Two-electron density-matrix bounds for CNNO, (8e, 8o)

The model geometry is planar Cs, with these bond lengths in Å: N1–O 1.17; N1–N2 1.42; C–N2 1.19. Angles: O–N1–N2 114°, C–N2–N1 157°. Dihedral: O–N1–N2–C 180°. H is the Coulomb Hamiltonian of 8 electrons in the 8 natural orbitals of a ¹A′ CASSCF/cc-pVDZ solution, with 10 inner orbitals (10 a′) kept full. This finite model is defined by its integrals in double precision, and its lower bounds say nothing about the continuum.

Orbitals (Cs labels; main atomic weights):
1 (a′): σ(N1–O); O 2p 54%, N1 2p 39%
2 (a″): π(N1–N2, C–N2); N2 2p 65%, C 2p 26%
3 (a′): in-plane π(C–N2); N2 2p 64%, C 2p 30%
4 (a″): π(N1–O); O 2p 56%, N1 2p 37%
5 (a″): π*(N1–O); N1 2p 51%, O 2p 42%
6 (a′): in-plane π*(C–N2); C 2p 64%, N2 2p 28%
7 (a″): π*(C–N2); C 2p 61%, N2 2p 31%
8 (a′): σ*(N1–O); N1 2p 33%, O 2p 31%, N1 2s 17%

The determinant Φ with occupations |22220000⟩ lies at −221.4707 hartree. E is H's lowest singlet eigenvalue, in millihartree (mEh) from there, and −E will be called the correlation energy. How closely does each positivity condition bound E, and what does it forbid?

Energy bounds are rounded outwards (lower ones down, upper ones up). The gaps and percentages that follow come from the printed numbers, and are rounded down where marked ≥.

⟨H⟩ is linear in the one- and two-electron density matrices (the moments), so its minimum under conditions that every state obeys is a lower bound, here certified in interval arithmetic. The minimizing moments are called the optimum. With annihilators a, occupations n = a†a and their total N, ⟨B†B⟩ ≥ 0 for any linear combination B of monomials aa (D), a†a† (Q) or a†a (G). For aaa (T1) or a†aa (T2), the three-electron terms cancel in ⟨B†B + BB†⟩ ≥ 0. The moments are spin-invariant, and obey the sum rules ⟨X(N − 8)⟩ = ⟨XS_z⟩ = 0 for X = 1 or a†a. So the 8 electrons form 10 singlet and 18 triplet pairs, as do the 8 holes. The 580 distinct moments fill blocks of these sizes.
operators | A′ | A″
D, Q, spin 0 | 20 | 16
D, Q, spin 1 | 12 | 16
G, spin 0 | 32 | 32
G, spin 1 | 32 | 32
T1, spin 1/2 | 84 | 84
T1, spin 3/2 | 28 | 28
T2, spin 1/2 | 256 | 256
T2, spin 3/2 | 112 | 112

H couples Φ by V = 194 mEh to a function with occupations |22202000⟩ that lies Δ = 817 above it, so those two alone reach about Δ/2 − √(V² + Δ²/4) = −44. Full CI (900 ¹A′ functions) gives a state Ψ with the leading weights |22220000⟩ 0.900, |22202000⟩ 0.031, |21120110⟩ 0.016, |22020200⟩ 0.015, |12211001⟩ 0.011, |20220020⟩ 0.0093 and occupations 1.976, 1.955, 1.947, 1.914, 0.084, 0.053, 0.047, 0.024. Ψ proves E ≤ −163.434 and is numerically exact, so a lower bound's gap to that is its own slack. Among cheaper upper bounds, CISD (81 functions) gives −151.4, CISDT (289 functions) gives −152.5 and CISDTQ (611 functions) gives −163.03.

In the ladder, Pauli caps each spin orbital at one electron. An eigenvalue is the least value of a condition's mean square over B with coefficients of norm 1, and the last column has those below −10⁻⁵ of the next two conditions, at each optimum.
conditions | E ≥ | gap | gap over −E | seconds | eigenvalues
D | −5436 | 5272.566 | 3226% | 0.3 | Q −3.0, G −12
D+Pauli | −4541 | 4377.566 | 2678% | 0.4 | Q −1.0, G −6.0
DQ | −1871 | 1707.566 | 1045% | 0.3 | G −3.0, T1 −0.50
DG | −175.99 | 12.556 | 7.7% | 0.6 | Q −0.036, T1 −0.036
DQG | −172.21 | 8.776 | 5.4% | 0.5 | T1 −0.0085, T2 −0.015
DQG+T1 | −167.27 | 3.836 | 2.3% | 1.5 | T2 −0.0037
DQG+T2 | −164.249 | 0.815 | 0.50% | 8.7 | T1 −0.00002
DQG+T1+T2 | −164.246 | 0.812 | 0.50% | 9.4 | –

D alone lets orbital 1 [σ(N1–O)] hold 3.82 electrons, and Pauli closes 17% of the D gap.

The D+Pauli optimum violates Q, for example on orbitals 2 [π(N1–N2, C–N2)] and 3 [in-plane π(C–N2)]. For B = a†₂↑a†₃↑, B†B = (1−n₂↑)(1−n₃↑) = 1 − n₂↑ − n₃↑ + n₂↑n₃↑ has the mean 0.004 in Ψ, but −0.837 in that optimum. In all, Q closes 61% of the D+Pauli gap. Imposing this inequality alone gives E ≥ −4165, or 14% of the gain from Q. All of Q on these 2 orbitals gives E ≥ −4035, or 19% of that gain.

The DQ optimum violates G, for example on orbitals 1 [σ(N1–O)] and 7 [π*(C–N2)]. For B = a†₁↑a₇↓, B†B = (1−n₁↑)n₇↓ = n₇↓ − n₁↑n₇↓ has the rounded mean 0.000 in Ψ, but −1.397 in that optimum. In all, G closes 99.5% of the DQ gap. Imposing this inequality alone gives E ≥ −1867, or 0.2% of the gain from G. All of G on these 2 orbitals gives E ≥ −1867, or 0.2% of that gain.

The DG optimum violates Q, for example on orbitals 2 [π(N1–N2, C–N2)], 4 [π(N1–O)] and 5 [π*(N1–O)]. Take B₁ = a†₅↑a†₅↓, B₂ = a†₄↑a†₄↓ and B₃ = a†₂↑a†₂↓.
rounded mean of | Ψ | DG
B₁†B₁ = (1−n₅↑)(1−n₅↓) = 1 − n₅↑ − n₅↓ + n₅↑n₅↓ | 0.950 | 0.944
B₂†B₂ = (1−n₄↑)(1−n₄↓) = 1 − n₄↑ − n₄↓ + n₄↑n₄↓ | 0.034 | 0.037
B₃†B₃ = (1−n₂↑)(1−n₂↓) = 1 − n₂↑ − n₂↓ + n₂↑n₂↓ | 0.011 | 0.014
B₁†B₂ = a₅↓a₅↑a†₄↑a†₄↓ = a†₄↑a†₄↓a₅↓a₅↑ | −0.176 | −0.192
B₁†B₃ = a₅↓a₅↑a†₂↑a†₂↓ = a†₂↑a†₂↓a₅↓a₅↑ | −0.014 | −0.070
B₂†B₃ = a₄↓a₄↑a†₂↑a†₂↓ = a†₂↑a†₂↓a₄↓a₄↑ | 0.003 | −0.002
For B = B₁ + 3B₂ + 2B₃, the last column gives ⟨B†B⟩ = 0.944 + 9×0.037 + 4×0.014 − 6×0.192 − 4×0.070 − 12×0.002 = −0.123, against 0.224 in Ψ. In all, Q closes 30% of the DG gap. Imposing this 3×3 block alone gives E ≥ −175.79, or 5.3% of the gain from Q. All of Q on these 3 orbitals gives E ≥ −175.47, or 14% of that gain.

The DQG optimum violates T1, for example on orbitals 2 [π(N1–N2, C–N2)], 4 [π(N1–O)] and 5 [π*(N1–O)]. For B = a₅↑a₄↑a₂↑ (braces are anticommutators), {B†, B} = n₂↑n₄↑n₅↑ + (1−n₂↑)(1−n₄↑)(1−n₅↑) = 1 − n₂↑ − n₄↑ − n₅↑ + n₂↑n₄↑ + n₂↑n₅↑ + n₄↑n₅↑ has the mean 0.0006 in Ψ, but −0.0016 in that optimum. In all, T1 closes 56% of the DQG gap. Imposing this inequality alone gives E ≥ −172.18, or 0.6% of the gain from T1. All of T1 on these 3 orbitals gives E ≥ −171.97, or 4.9% of that gain.

The DQG optimum violates T2, for example on orbitals 2 [π(N1–N2, C–N2)], 5 [π*(N1–O)] and 7 [π*(C–N2)]. Take B₁ = a†₂↓a₇↑a₅↑ and B₂ = a†₅↓a₇↑a₂↑.
rounded mean of | Ψ | DQG
{B₁†, B₁} = (1−n₂↓)n₅↑n₇↑ + n₂↓(1−n₅↑)(1−n₇↑) = n₂↓ − n₂↓n₅↑ − n₂↓n₇↑ + n₅↑n₇↑ | 0.9275 | 0.9382
{B₂†, B₂} = n₂↑(1−n₅↓)n₇↑ + (1−n₂↑)n₅↓(1−n₇↑) | 0.0037 | 0.0008
{B₁†, B₂} = −[n₇↑ + (1−n₇↑)]a†₅↑a†₅↓a₂↓a₂↑ = −a†₅↑a†₅↓a₂↓a₂↑ | 0.0144 | 0.0509
In the last column the cross term's size exceeds the Cauchy–Schwarz limit √(0.9382×0.0008) = 0.0274. For B = B₁ − 13B₂, ⟨B†B + BB†⟩ = 0.9382 + 169×0.0008 − 26×0.0509 = −0.2500, against 1.1784 in Ψ. In all, T2 closes 91% of the DQG gap. Imposing this 2×2 block alone gains next to nothing. All of T2 on these 3 orbitals gives E ≥ −172.17, or 0.5% of the gain from T2.

T2 closes 79% of the DQG+T1 gap. Its eigenvalue −0.0037 at that optimum belongs to B = 0.52 n₆↑a₃↑ + 0.33 n₆↓a₃↑ − 0.31 a†₇↑a₆↑a₂↑ − 0.24 n₃↓a₃↑ − 0.22 a†₇↓a₆↑a₂↓ + …

The optima's moments, here and above, are uncertified. In this selection, n with no arrow counts both spins, and S is an orbital's spin.
rounded mean of | Ψ | DQG+T1+T2 | DQG+T1 | DQG | DQ
n₁ | 1.976 | 1.976 | 1.975 | 1.974 | 1.000
n₂ | 1.955 | 1.953 | 1.951 | 1.947 | 1.000
n₃ | 1.947 | 1.945 | 1.943 | 1.941 | 1.000
n₄ | 1.914 | 1.914 | 1.912 | 1.906 | 1.000
n₅ | 0.084 | 0.084 | 0.087 | 0.096 | 1.000
n₆ | 0.053 | 0.054 | 0.056 | 0.058 | 1.000
n₇ | 0.047 | 0.048 | 0.050 | 0.053 | 1.000
n₈ | 0.024 | 0.025 | 0.026 | 0.026 | 1.000
a†₅↑a†₅↓a₄↓a₄↑ | −0.176 | −0.176 | −0.178 | −0.187 | 0.000
a†₆↑a†₆↓a₃↓a₃↑ | −0.124 | −0.125 | −0.128 | −0.132 | 0.000
a†₇↑a†₇↓a₂↓a₂↑ | −0.100 | −0.102 | −0.104 | −0.111 | 0.000
S₃·S₆ | −0.013 | −0.013 | −0.014 | −0.013 | 0.000
S₂·S₇ | −0.011 | −0.011 | −0.012 | −0.011 | 0.000

So −164.246 ≤ E ≤ −163.434. CISD provably holds at least 151.4/172.21 ≥ 87.9% of the correlation energy by DQG, and 151.4/164.246 ≥ 92.1% by DQG+T1+T2.